A sum of squares for a multi-spin Ising model in a transverse field on a graph of eight sites and ten bonds

Each site has a spin ½ with Pauli matrices X, Y, Z, and a string is a product of these. Enclose the lowest eigenvalue E₀ of
  (a) H = −3Z₁Z₂Z₃Z₄ − 2Z₃Z₄Z₅Z₇ − 3Z₄Z₆Z₇Z₈ − X₁ − 4X₂ − 2X₃ − 2X₄ − 2X₅ − 4X₆ − 2X₇ − X₈
  (b) H = −2Z₁Z₂Z₃Z₄ + Z₃Z₄Z₅Z₇ − 2Z₄Z₆Z₇Z₈ − X₁ − 3X₂ − X₃ − 2X₄ − 2X₅ − 3X₆ − X₇ − X₈

Bounds are rounded outwards (lower ones down, upper ones up). Unless stated otherwise, percentages come from the rounded numbers as printed.

(a) Giving each term its own lowest eigenvalue, E₀ ≥ −26. The aim is to write the energy as a constant plus squares A†A, whose means cannot be negative. H is unchanged by the site permutation (1 8)(2 6)(3 7). Average the ground state over the group that this generates, and write ≃ between operators that then have equal means. Then H ≃ −6Z₁Z₂Z₃Z₄ − 2Z₃Z₄Z₅Z₇ − 2X₁ − 8X₂ − 4X₃ − 2X₄ − 2X₅. In A†A, two strings with real coefficients leave a cross term only if they commute, and a relative factor i reverses that. Take
  A₁ = 5 − 2Z₁Z₂Z₃Z₄ − X₁ − 2X₃ − X₄ − iZ₃Z₄Y₅Z₇
    A₁†A₁ = 36 − 20Z₁Z₂Z₃Z₄ − 10X₁ − 20X₃ − 10X₄ + 4X₁X₃ + 2X₁X₄ + 4X₃X₄ + 4Y₃Z₄Y₅Z₇ + 2Z₃Y₄Y₅Z₇
  A₂ = 5 − 6Z₃Z₄Z₅Z₇ − X₄ − 2X₇ + 5iZ₃Z₄Y₅Z₇
    A₂†A₂ = 91 − 60Z₃Z₄Z₅Z₇ − 10X₄ − 20X₇ − 60X₅ + 4X₄X₇ − 10Z₃Y₄Y₅Z₇ − 20Z₃Z₄Y₅Y₇ ≃ 91 − 60Z₃Z₄Z₅Z₇ − 10X₄ − 20X₃ − 60X₅ + 4X₃X₄ − 10Z₃Y₄Y₅Z₇ − 20Y₃Z₄Y₅Z₇
  A₃ = 3Z₁Z₂Z₃Z₄ − X₂ − 3iZ₁Y₂Z₃Z₄
    A₃†A₃ = 19 − 18X₂ − 6Z₁Z₂Z₃Z₄
Let W = 5A₁†A₁ + A₂†A₂ + 13A₃†A₃, and compare it with the energy term by term:
operator | coefficient in W | in 30H
Z₁Z₂Z₃Z₄ | 5·(−20) + 13·(−6) = −178 | −180
Z₃Z₄Z₅Z₇ | −60 | −60
X₁ | 5·(−10) = −50 | −60
X₂ | 13·(−18) = −234 | −240
X₃ | 5·(−20) − 20 = −120 | −120
X₄ | 5·(−10) − 10 = −60 | −60
X₅ | −60 | −60
X₁X₃ | 5·4 = 20 | 0
X₁X₄ | 5·2 = 10 | 0
X₃X₄ | 5·4 + 4 = 24 | 0
Y₃Z₄Y₅Z₇ | 5·4 − 20 = 0 | 0
Z₃Y₄Y₅Z₇ | 5·2 − 10 = 0 | 0
1 | 5·36 + 91 + 13·19 = 518 | 0
So 30H ≃ W − 518 − 2Z₁Z₂Z₃Z₄ − 10X₁ − 6X₂ − 20X₁X₃ − 10X₁X₄ − 24X₃X₄. As ⟨W⟩ ≥ 0 and no string's mean exceeds 1 in size, E₀ ≥ (−518 − 2 − 10 − 6 − 20 − 10 − 24)/30 = −59/3 ≥ −19.6667.

For an upper bound, start from the state with X₁ = X₂ = X₃ = X₄ = X₅ = X₆ = X₇ = X₈ = 1. With c = cos θ and s = sin θ, U = exp(iθG/2) has U†PU = cP + i·sPG if P anticommutes with G. Apply U in turn for
  G = Z₄Z₆Y₇Z₈, c₁ = 24/25, s₁ = 7/25
  G = Z₁Y₂Z₃Z₄, c₂ = 24/25, s₂ = 7/25
  G = Z₃Z₄Y₅Z₇, c₃ = 24/25, s₃ = 7/25
Only products of the fixed strings have nonzero means in the starting state, so ⟨Z₁Z₂Z₃Z₄⟩ = s₂ = 7/25, ⟨Z₃Z₄Z₅Z₇⟩ = s₃ = 7/25, ⟨Z₄Z₆Z₇Z₈⟩ = s₁ = 7/25, ⟨X₁⟩ = ⟨X₂⟩ = c₂ = 24/25, ⟨X₃⟩ = c₂c₃ = 576/625, ⟨X₄⟩ = c₁c₂c₃ = 13824/15625, ⟨X₅⟩ = c₃ = 24/25, ⟨X₆⟩ = ⟨X₈⟩ = c₁ = 24/25, ⟨X₇⟩ = c₁c₃ = 576/625. This gives ⟨H⟩ = −3·(7/25) − 2·(7/25) − 3·(7/25) − 24/25 − 4·(24/25) − 2·(576/625) − 2·(13824/15625) − 2·(24/25) − 4·(24/25) − 2·(576/625) − 24/25 ≤ −19.2158.

Hence −19.6667 ≤ E₀ ≤ −19.2158, a gap of 2.3% of the trial energy's depth below the spectrum's mean (at 0). Numerically (uncertified) E₀ ≈ −19.2507, so the lower bound has 92% of the slack. Of the unrounded lower bound's slack in the ground state, in shares rounded to add up, the squares in turn hold 45%, 9%, 4%, and the leftover terms 42%.

(b) Term by term, E₀ ≥ −19. Average as before. Then H ≃ −4Z₁Z₂Z₃Z₄ + Z₃Z₄Z₅Z₇ − 2X₁ − 6X₂ − 2X₃ − 2X₄ − 2X₅. Take
  A₁ = 2 + Z₃Z₄Z₅Z₇ − 2X₅
    A₁² = 9 + 4Z₃Z₄Z₅Z₇ − 8X₅
  A₂ = 10 − 3Z₁Z₂Z₃Z₄ − 2X₁ − 6X₂ − 2X₃
    A₂² = 153 − 60Z₁Z₂Z₃Z₄ − 40X₁ − 120X₂ − 40X₃ + 24X₁X₂ + 8X₁X₃ + 24X₂X₃
  A₃ = 2Z₁Z₂Z₃Z₄ − 2iZ₁Z₂Z₃Y₄ − Z₁Z₂Z₃Z₆Z₇Z₈
    A₃†A₃ = 9 − 8X₄ − 4Z₄Z₆Z₇Z₈ ≃ 9 − 8X₄ − 4Z₁Z₂Z₃Z₄
Let W = 5A₁² + A₂² + 5A₃†A₃:
operator | in W | in 20H
Z₁Z₂Z₃Z₄ | −60 + 5·(−4) = −80 | −80
Z₃Z₄Z₅Z₇ | 5·4 = 20 | 20
X₁ | −40 | −40
X₂ | −120 | −120
X₃ | −40 | −40
X₄ | 5·(−8) = −40 | −40
X₅ | 5·(−8) = −40 | −40
X₁X₂ | 24 | 0
X₁X₃ | 8 | 0
X₂X₃ | 24 | 0
1 | 5·9 + 153 + 5·9 = 243 | 0
So 20H ≃ W − 243 − 24X₁X₂ − 8X₁X₃ − 24X₂X₃. Thus E₀ ≥ (−243 − 24 − 8 − 24)/20 = −14.95.

For an upper bound, start from the state with X₁ = X₂ = X₃ = X₄ = X₅ = X₆ = X₇ = X₈ = 1. Apply U in turn for
  G = Z₁Z₂Y₃Z₄, c₁ = 24/25, s₁ = 7/25
  G = Z₄Y₆Z₇Z₈, c₂ = 24/25, s₂ = 7/25
Then ⟨Z₁Z₂Z₃Z₄⟩ = s₁ = 7/25, ⟨Z₃Z₄Z₅Z₇⟩ = 0, ⟨Z₄Z₆Z₇Z₈⟩ = s₂ = 7/25, ⟨X₁⟩ = ⟨X₂⟩ = ⟨X₃⟩ = c₁ = 24/25, ⟨X₄⟩ = c₁c₂ = 576/625, ⟨X₅⟩ = 1, ⟨X₆⟩ = ⟨X₇⟩ = ⟨X₈⟩ = c₂ = 24/25. This gives ⟨H⟩ = −2·(7/25) − 2·(7/25) − 24/25 − 3·(24/25) − 24/25 − 2·(576/625) − 2 − 3·(24/25) − 24/25 − 24/25 = −14.5632.

Hence −14.95 ≤ E₀ ≤ −14.5632, a gap of 2.7% of the trial energy's depth below the spectrum's mean (at 0). Numerically E₀ ≈ −14.6531, so the lower bound has 77% of the slack. The squares hold 36%, 5%, 50%, and the leftover terms 9%.